Bazley's bounds for two charged anyons with statistics parameter 1/4 in a trap

Two anyons in a plane gain the phase exp(iπα), α = 1/4, on exchange, and their wavefunction vanishes at contact. They have H = ½(p₁² + p₂² + r₁² + r₂²) + V in oscillator units, with V = 3/r at distance r. E is the second level with relative angular momentum α and an unexcited centre of mass.

Bounds are rounded outwards (lower ones down, upper ones up). Gaps and other percentages come from the printed numbers.

Write the state as f(r) times the free r^(1/4) exp(−r²/4). On f, H = 9/4 + K + V, and means ⟨…⟩ have the weight r^(3/2) exp(−r²/2). Here Krᵏ = k rᵏ − k(k + 1/2) rᵏ⁻², so Kr² = −5 + 2r². ⟨Krᵏ⟩ = 0 and ⟨r⟩ = μ = √2 Γ(7/4)/Γ(5/4) ≈ 1.433966 give ⟨r⁻¹⟩ = (2/3)μ, ⟨r²⟩ = 5/2, ⟨r³⟩ = (7/2)μ, ⟨r⁴⟩ = 45/4 and ⟨r⁵⟩ = (77/4)μ.

K has eigenfunctions f₀ = 1 and f₁ = 1 − (2/5)r², at 0 and 2, and ⟨f₁²⟩ = ⟨1 − (4/5)r² + (4/25)r⁴⟩ = 1 − 2 + 9/5 = 4/5. If P projects on the first n, Schwarz's inequality gives Bazley's V ≥ P(PV⁻¹P)⁻¹P. K plus this smaller operator is an n × n matrix with all other levels untouched, so its levels are lower bounds. V⁻¹ = r/3 needs
⟨f₀|r|f₀⟩ = ⟨r⟩ = μ
⟨f₀|r|f₁⟩ = ⟨r − (2/5)r³⟩ = μ − (7/5)μ = −(2/5)μ
⟨f₁|r|f₁⟩ = ⟨r − (4/5)r³ + (4/25)r⁵⟩ = μ − (14/5)μ + (77/25)μ = (32/25)μ.
Normalized, V⁻¹ ≈ [[0.4780, −0.2138], [−0.2138, 0.7648]], which is inverted before rounding.
For n = 2, inverting and adding K gives [[2.3910, 0.6683], [0.6683, 3.4944]], with second eigenvalue 2.9427 + √(0.5517² + 0.6683²) ≈ 3.809 < 4, so E − 9/4 ≥ 3.809.

From above, ⟨1/r − (2/5)r⟩ = (2/3)μ − (2/5)μ = (4/15)μ and ⟨1/r − (4/5)r + (4/25)r³⟩ = (2/3)μ − (4/5)μ + (14/25)μ = (32/75)μ give the Ritz matrix [[2.868, 1.283], [1.283, 4.294]], with second eigenvalue 3.581 + √(0.713² + 1.283²) ≈ 5.049. Here are the bounds on E − 9/4, with gaps relative to V's shift of this level, about 1.91.
n | lower | upper | gap
2 | 3.809 | 5.049 | 65%
3 | 3.851 | 3.951 | 5.2%
4 | 3.866 | 3.931 | 3.4%
8 | 3.886 | 3.914 | 1.5%
16 | 3.895 | 3.909 | 0.73%
32 | 3.9003 | 3.9069 | 0.35%
The last step divides the gap by 0.73/0.35 ≈ 2.1 ≈ 2^1.1, and 84% of the rest is the lower bound's, measured from the middle of the final enclosure. Even functions miss the cusp f′(0)/f(0) = 2. Inner projections and Rayleigh–Ritz on 6 powers of r, odd ones included (20 ms), give 3.905869838 ≤ E − 9/4 ≤ 3.905869858. Altogether 6.155869838 ≤ E ≤ 6.155869858.